Power iteration with two-sided bounds for hard-core bosons on a graph of six sites and eight bonds

The bonds ⟨ij⟩ are 1–2, 2–3, 2–4, 2–5, 2–6, 4–5, 4–6, 5–6. N bosons, at most one to a site, have H = Σ [V nᵢnⱼ − t(bᵢ†bⱼ + bⱼ†bᵢ)]. Enclose the lowest eigenvalue E₀ for
  (a) N = 3; t = 3; V = 2
  (b) N = 3; t = 3; V = 4
  (c) N = 3; t = 3 on 1–2, 2–3 and 1 elsewhere; V = 2 on 1–2, 2–3 and −1 elsewhere
  (d) N = 3; t = 2 on 2–4, 2–5, 2–6 and 3 elsewhere; V = 3 on 4–5, 4–6, 5–6 and 2 elsewhere

Bounds are rounded outwards (lower ones down, upper ones up). Percentages come from the rounded numbers as printed.

(a) No off-diagonal element is positive, so by Perron–Frobenius some ground state is nonnegative and has every symmetry. Up to the site permutations (4 5 6), (1 3) and (4 5), the amplitudes (with their weights) are ψ₁ on 111000 (1), ψ₂ on 110100 (6), ψ₃ on 101100 (3), ψ₄ on 100110 (6), ψ₅ on 010110 (3), ψ₆ on 000111 (1). The weight w counts the configurations that share an amplitude. H is symmetric for the squared norm Σ wψ², and ⟨H⟩ = Σ wψ(Hψ)/Σ wψ². On the amplitudes, H acts as
  (Hψ)₁ = 4ψ₁ − 9ψ₃
  (Hψ)₂ = −2ψ₂ − 3ψ₃ − 6ψ₄
  (Hψ)₃ = −3ψ₁ − 6ψ₂ − 6ψ₃
  (Hψ)₄ = −6ψ₂ − 4ψ₄ − 3ψ₅
  (Hψ)₅ = −6ψ₄ − 3ψ₆
  (Hψ)₆ = −9ψ₅ + 6ψ₆

For any positive ψ, E₀ lies between the least and the greatest ratio Hψ/ψ (Collatz–Wielandt), taken entry by entry. A well-chosen constant minus H amplifies the ground state. Apply 11 − H repeatedly, removing common factors. Each row gives valid bounds, rounded outwards, with the first entry that sets each, and the best are kept:
ψ | Hψ | least ratio | greatest ratio
(1, 1, 1, 1, 1, 1) | (−5, −11, −15, −13, −9, −3) | −15.0000 (ψ₃) | −3.0000 (ψ₆)
(8, 11, 13, 12, 10, 7) | (−85, −133, −168, −144, −93, −48) | −12.9231 (ψ₃) | −6.8571 (ψ₆)
(173, 254, 311, 276, 203, 125) | (−2107, −3097, −3909, −3237, −2031, −1077) | −12.5692 (ψ₃) | −8.6160 (ψ₆)
The last ψ has ⟨H⟩ = −15463412/1303496 ≤ −11.8630.

Hence −12.5692 ≤ E₀ ≤ −11.8630, a gap of 6.0% of the trial energy's depth below the best unsymmetrized configuration (at 0). Numerically (uncertified) E₀ ≈ −11.9687, so the lower bound has 85% of the slack.

(b) Now
  (Hψ)₁ = 8ψ₁ − 9ψ₃
  (Hψ)₂ = 2ψ₂ − 3ψ₃ − 6ψ₄
  (Hψ)₃ = −3ψ₁ − 6ψ₂ − 6ψ₃
  (Hψ)₄ = −6ψ₂ − 2ψ₄ − 3ψ₅
  (Hψ)₅ = −6ψ₄ + 6ψ₅ − 3ψ₆
  (Hψ)₆ = −9ψ₅ + 12ψ₆

Apply 8 − H repeatedly:
ψ | Hψ | least ratio | greatest ratio
(1, 1, 1, 1, 1, 1) | (−1, −7, −15, −11, −3, 3) | −15.0000 (ψ₃) | 3.0000 (ψ₆)
(9, 15, 23, 19, 11, 5) | (−135, −153, −255, −161, −63, −39) | −15.0000 (ψ₁) | −5.7272 (ψ₅)
(207, 273, 439, 313, 151, 79) | (−2295, −2649, −4893, −2717, −1209, −411) | −11.1458 (ψ₃) | −5.2025 (ψ₆)
The last ψ has ⟨H⟩ = −16940880/1730644 ≤ −9.7887.

Hence −11.1458 ≤ E₀ ≤ −9.7887, a gap of 14% of the trial energy's depth below the best unsymmetrized configuration (at 0). Numerically E₀ ≈ −10.1055, so the lower bound has 77% of the slack.

(c) Now
  (Hψ)₁ = 4ψ₁ − 3ψ₃
  (Hψ)₂ = −ψ₂ − 3ψ₃ − 2ψ₄
  (Hψ)₃ = −ψ₁ − 6ψ₂ − 2ψ₃
  (Hψ)₄ = −2ψ₂ − 3ψ₄ − 3ψ₅
  (Hψ)₅ = −6ψ₄ − 5ψ₅ − ψ₆
  (Hψ)₆ = −3ψ₅ − 3ψ₆

Apply 2 − H repeatedly:
ψ | Hψ | least ratio | greatest ratio
(1, 1, 1, 1, 1, 1) | (1, −6, −9, −8, −12, −6) | −12.0000 (ψ₅) | 1.0000 (ψ₁)
(1, 8, 11, 10, 14, 8) | (−29, −61, −71, −88, −138, −66) | −29.0000 (ψ₁) | −6.4545 (ψ₃)
(31, 77, 93, 108, 166, 82) | (−155, −572, −679, −976, −1560, −744) | −9.3976 (ψ₅) | −5.0000 (ψ₁)
The last ψ has ⟨H⟩ = (−4805 − 264264 − 189441 − 632448 − 776880 − 61008)/(961 + 35574 + 25947 + 69984 + 82668 + 6724) ≤ −8.6940.

Hence −9.3976 ≤ E₀ ≤ −8.6940, a gap of 12% of the trial energy's depth below the best unsymmetrized configuration (at −3). Numerically E₀ ≈ −8.9615, so the lower bound has 62% of the slack.

(d) Now
  (Hψ)₁ = 4ψ₁ − 6ψ₃
  (Hψ)₂ = −2ψ₂ − 3ψ₃ − 4ψ₄
  (Hψ)₃ = −2ψ₁ − 6ψ₂ − 6ψ₃
  (Hψ)₄ = −4ψ₂ − 3ψ₄ − 3ψ₅
  (Hψ)₅ = −6ψ₄ + ψ₅ − 2ψ₆
  (Hψ)₆ = −6ψ₅ + 9ψ₆

Apply 10 − H repeatedly:
ψ | Hψ | least ratio | greatest ratio
(1, 1, 1, 1, 1, 1) | (−2, −9, −14, −10, −7, 3) | −14.0000 (ψ₃) | 3.0000 (ψ₆)
(12, 19, 24, 20, 17, 7) | (−96, −190, −282, −187, −117, −39) | −11.7500 (ψ₃) | −5.5714 (ψ₆)
(216, 380, 522, 387, 287, 109) | (−2268, −3874, −5844, −3542, −2253, −741) | −11.1955 (ψ₃) | −6.7981 (ψ₆)
The last ψ has ⟨H⟩ = −28719438/2888110 ≤ −9.9440.

Hence −11.1955 ≤ E₀ ≤ −9.9440, a gap of 13% of the trial energy's depth below the best unsymmetrized configuration (at 0). Numerically E₀ ≈ −10.2229, so the lower bound has 78% of the slack.